Quenched free energy of a disordered Ising spin-glass chain in a field

Ising spins ± sit on an infinite chain. A step adds a spin, with weight x if it equals the last one or y if not, times u if it is +. Steps are independently of type A with (x, y) = (5, 1) or B with (x, y) = (1, 5), with probabilities 2/3 and 1/3, and u = 2 throughout. Bound γ = lim ⟨ln Z⟩/N = −βf per step.

Bounds are rounded outwards (lower ones down, upper ones up), as are the least and greatest ratios below. Gaps come from the printed numbers.

The state is the last spin, + or −. From the old state (row) to the new (column), the transfer matrices are A = [10 1; 2 5] and B = [2 5; 10 1].

By Jensen, averaging Z itself bounds γ from above: (2/3)A + (1/3)B = [22 7; 14 11]/3 has the characteristic polynomial λ² − 11λ + 16 and top eigenvalue (11 + √57)/2 ≈ 9.2749, so γ ≤ 2.2274. Multiplying each type's matrix by some c > 0 only adds ⟨ln c⟩ to γ, but can improve this annealed bound (Morita). Annealing shifts the types' frequencies to 0.715 and 0.285, and c = (4, 5) counters that. It gives [30 11; 22 15], with eigenvalue (45 + √1193)/2 ≈ 39.7699, and subtracting (2/3) ln 4 + (1/3) ln 5 leaves γ ≤ 2.2225. Such weights on runs of 2, 3 and 4 steps give 2.22094, 2.22046 and 2.220297. From below, ln Z is convex in the entries' logarithms, so each entry may be replaced by its geometric mean: [5.848 1.710; 3.420 2.924] has eigenvalue 7.2119, and γ ≥ 1.9757.

End the product of matrices with the column e = (3, 4), which doesn't change γ. A step M after the k steps W multiplies Z by a weighted mean of the ratios of WMe's components to We's, whatever came earlier. So the mean logarithms of the least and greatest ratio bound γ.
k = 0: Ae = (34, 26): 13/2 to 34/3; Be = (26, 34): 17/2 to 26/3. So (2/3) ln(13/2) + (1/3) ln(17/2) ≤ γ ≤ (2/3) ln(34/3) + (1/3) ln(26/3), or 1.961 ≤ γ ≤ 2.339.
k = 1: AAe = (366, 198): 99/13 to 183/17; ABe = (294, 222): 111/13 to 147/17; BAe = (198, 366): 99/13 to 183/17; BBe = (222, 294): 111/13 to 147/17. So (2/3) ln(99/13) + (1/3) ln(111/13) ≤ γ ≤ (2/3) ln(183/17) + (1/3) ln(147/17), or 2.068 ≤ γ ≤ 2.304.
k = 2: AAAe = (3858, 1722): 287/33 to 643/61; AABe = (3162, 1698): 283/33 to 527/61; ABAe = (2346, 2226): 391/49 to 371/37; ABBe = (2514, 1914): 419/49 to 319/37; BAAe = (1722, 3858): 287/33 to 643/61; BABe = (1698, 3162): 283/33 to 527/61; BBAe = (2226, 2346): 391/49 to 371/37; BBBe = (1914, 2514): 419/49 to 319/37. So 2.138 ≤ γ ≤ 2.278.
k = 3: AAAAe = (40302, 16326): 9.480 to 10.447; AAABe = (33318, 14814): 8.602 to 8.637; AABAe = (25686, 15822): 8.123 to 9.319; AABBe = (27054, 14598): 8.555 to 8.598; ABAAe = (21078, 22734): 8.984 to 10.213; ABABe = (20142, 19206): 8.585 to 8.629; ABBAe = (24606, 16182): 93/11 to 9.788; ABBBe = (21654, 16398): 8.567 to 8.614; BAAAe = (16326, 40302): 9.480 to 10.447; BAABe = (14814, 33318): 8.602 to 8.637; BABAe = (15822, 25686): 8.123 to 9.319; BABBe = (14598, 27054): 8.555 to 8.598; BBAAe = (22734, 21078): 8.984 to 10.213; BBABe = (19206, 20142): 8.585 to 8.629; BBBAe = (16182, 24606): 93/11 to 9.788; BBBBe = (16398, 21654): 8.567 to 8.614. The unrounded ratios give 2.176 ≤ γ ≤ 2.258.

Gaps are relative to the plain annealed bound's excess over the last row's midpoint, 0.0072.
k | sequences | γ ≥ | γ ≤ | gap | time
3 | 16 | 2.176 | 2.258 | 1139% | <0.01 s
4 | 32 | 2.196 | 2.243 | 653% | <0.01 s
5 | 64 | 2.206 | 2.234 | 389% | <0.01 s
6 | 128 | 2.212 | 2.228 | 222% | <0.01 s
7 | 256 | 2.2157 | 2.2247 | 125% | <0.01 s
8 | 512 | 2.2176 | 2.2229 | 74% | <0.01 s
10 | 2,048 | 2.2193 | 2.2211 | 25% | <0.01 s
12 | 8,192 | 2.21992 | 2.22051 | 8.2% | 0.04 s
14 | 32,768 | 2.22011 | 2.22031 | 2.8% | 0.1 s
16 | 131,072 | 2.220178 | 2.220244 | 0.92% | 0.5 s
18 | 524,288 | 2.220200 | 2.220222 | 0.31% | 3 s

The periodic chain ABA = [402 285; 570 129] grows at 2.1794 per step, below γ. Long pure stretches, with eigenvalues (15 + √33)/2 and (3 + √201)/2, give 2.2762, above γ.